Contact forces on a line: energy bounds for ABCD with masses 1 : 1 : 3 : 6

Particles on a continuous line, at zero total momentum, have H = Σpᵢ²/2mᵢ − Σgᵢⱼ δ(xᵢ − xⱼ), with ħ = 1, masses m_A = 1, m_B = 1, m_C = 3 and m_D = 6, and couplings g_AB = 2, g_AC = −1, g_AD = 3, g_BC = −1, g_BD = 1 and g_CD = 3. Bound the bottom E of the spectrum of ABCD, and test its stability.

Bounds given as decimals are rounded outwards (lower ones down, upper ones up), and decimal values of ε down. Percentages come from the printed numbers.

Pairs. If the kinetic energy is shared out as Σaᵢⱼpᵢⱼ², with pᵢⱼ conjugate to xᵢ − xⱼ, each attractive pair contributes at least −g²/4a. With μ the reduced mass, the naive a = 1/(6μ) drops the pairs' overall motion, and Hall and Post's a = (mᵢ + mⱼ)/(2μΣm) does not. Their optimized version also mixes spectators' momenta into each pᵢⱼ (particles are numbered alphabetically). Percentages are gaps to the best upper bound, relative to its size.
The attractive pairs AB, AD, BD and CD get a = (1/3, 7/36, 7/36, 1/12) and E ≥ −3 − 81/7 − 9/7 − 27 = −300/7 (239%), or a = (2/11, 49/132, 49/132, 9/44) and E ≥ −11/2 − 297/49 − 33/49 − 11 = −2277/98 (84%). With p₁₂ = (p₁ − p₂)/2 + (5/24)p₃ + (17/80)p₄, p₁₄ = (p₁ − p₄)/2 − (7/32)p₂ − (43/96)p₃, p₂₄ = (p₂ − p₄)/2 − (4/11)p₁ − (31/66)p₃ and p₃₄ = (p₃ − p₄)/2 − (3/11)p₁ − (5/22)p₂, the shares can be a = (0.5461, 0.5189, 0.2378, 0.2482), rounded down, and E ≥ −16.29 (29%).

Orderings. Cut space into the orderings of the particles, and split each contact's g into shares y and y′ for the two orderings that meet there. In one ordering, give the particles numbers u that step up by y from left to right. Completing the squares |∂ᵢΨ + 2mᵢuᵢΨ|², with Σmu shifted to 0, absorbs those shares and leaves the energy ε = −2[Σmu² − (Σmu)²/Σm], so E ≥ min ε. One choice is y = g/2. Another is Barta's, 2mᵢuᵢ = −∂ᵢ ln ψ for ψ = exp(−Σκᵢⱼ|xᵢ − xⱼ|) with κ = μg, and then ε is ψ's local energy. Mirror images are counted together.
Here κ = 1 (AB), −3/4 (AC), 18/7 (AD), −3/4 (BC), 6/7 (BD) and 6 (CD).
ordering | ε for y = g/2 | 2mu from ψ | its ε
ABCD | −146/11 | −79/28, 25/28, −15/2, 66/7 | −21.17
ABDC | −191/11 | −79/28, 25/28, −18/7, 9/2 | −8.31
ACBD | −1 | −79/28, −6, −17/28, 66/7 | −17.58
ACDB | −126/11 | −79/28, −6, 54/7, 31/28 | −15.56
ADBC | −53/11 | −79/28, −30/7, 73/28, 9/2 | −12.29
ADCB | −188/11 | −79/28, −30/7, 6, 31/28 | −12.13
BACD | −146/11 | −31/28, −23/28, −15/2, 66/7 | −17.74
BADC | −335/11 | −31/28, −23/28, −18/7, 9/2 | −4.88
BCAD | −71/11 | −31/28, −6, −65/28, 66/7 | −16.72
BDAC | −89/11 | −31/28, −54/7, 121/28, 9/2 | −18.29
CABD | −71/11 | −9/2, −121/28, −17/28, 66/7 | −20.31
CBAD | −251/11 | −9/2, −73/28, −65/28, 66/7 | −16.88
Halving is limited by BADC, where u = (0, 1, 5/2, 4) and E ≥ −2[173/2 − 28²/11] = −335/11 (141%). Barta's choice is limited by ABCD, and gives E ≥ −21.17 (67%).

Best shares. Maximizing min ε, with y + y′ ≥ g at each contact, is a convex problem, whose solution is rounded here. The last column compares its multipliers with the orderings' probabilities in the best one-term trial state, each rounded so that they add up to 1.
ordering | y | ε | probability
ABCD | 1.52, −1.41, 1.59 | −12.98 | 0.099 / 0.070
ABDC | 1.76, −0.57, 1.41 | −13.05 | 0.111 / 0.110
ACBD | 0.41, 0.41, 1.09 | −12.95 | 0.018 / 0.022
ACDB | 0.12, 1.58, −0.09 | −13.03 | 0.144 / 0.128
ADBC | 1.34, 1.57, −0.52 | −13.06 | 0.041 / 0.041
ADCB | 1.06, 1.42, −0.48 | −13.00 | 0.158 / 0.155
BACD | 0.48, −0.52, 1.63 | −12.99 | 0.119 / 0.131
BADC | 0.24, 0.71, 1.37 | −12.99 | 0.143 / 0.206
BCAD | −0.26, −0.48, 1.94 | −12.92 | 0.055 / 0.049
BDAC | 0.16, 2.29, −1.12 | −12.97 | 0.080 / 0.064
CABD | −1.41, 1.66, 0.84 | −13.10 | 0.015 / 0.011
CBAD | −0.74, 0.34, 1.66 | −12.98 | 0.017 / 0.013
So E ≥ −13.10, and with six decimals in y, E ≥ −13.00 (2.8%, 0.09 s).

Upper bounds. The state exp(−Σ c × gap between neighbours) is continuous if each rate c depends only on the two groups that the gap separates, and an ordering then has weight Π1/c, as does its mirror image.
Barta's ψ has c = 79/28 (A|BCD), 31/28 (B|ACD), 9/2 (C|ABD), 66/7 (D|ABC), 27/14 (AB|CD), 247/28 (AC|BD) and 199/28 (AD|BC), and the weighted mean of its unrounded ε gives E ≤ −11.93. Rates (2.8, 1.5, 5.6, 8.8, 2.7, 8.7, 7.2) give −12.49, and a sum of six such terms gives −12.65 (4.0 s).

Result. The same method bounds the fragments, whose energies are the break-up thresholds. For the whole cluster, −13.00 ≤ E ≤ −12.65. The thresholds obey E(ACD) ≥ −11.45, E(CD) + E(AB) ≥ −10.00, E(BCD) ≥ −9.01 and E(ABD) ≥ −6.56, and the rest are no lower than the last, so ABCD is stable by at least 1.2.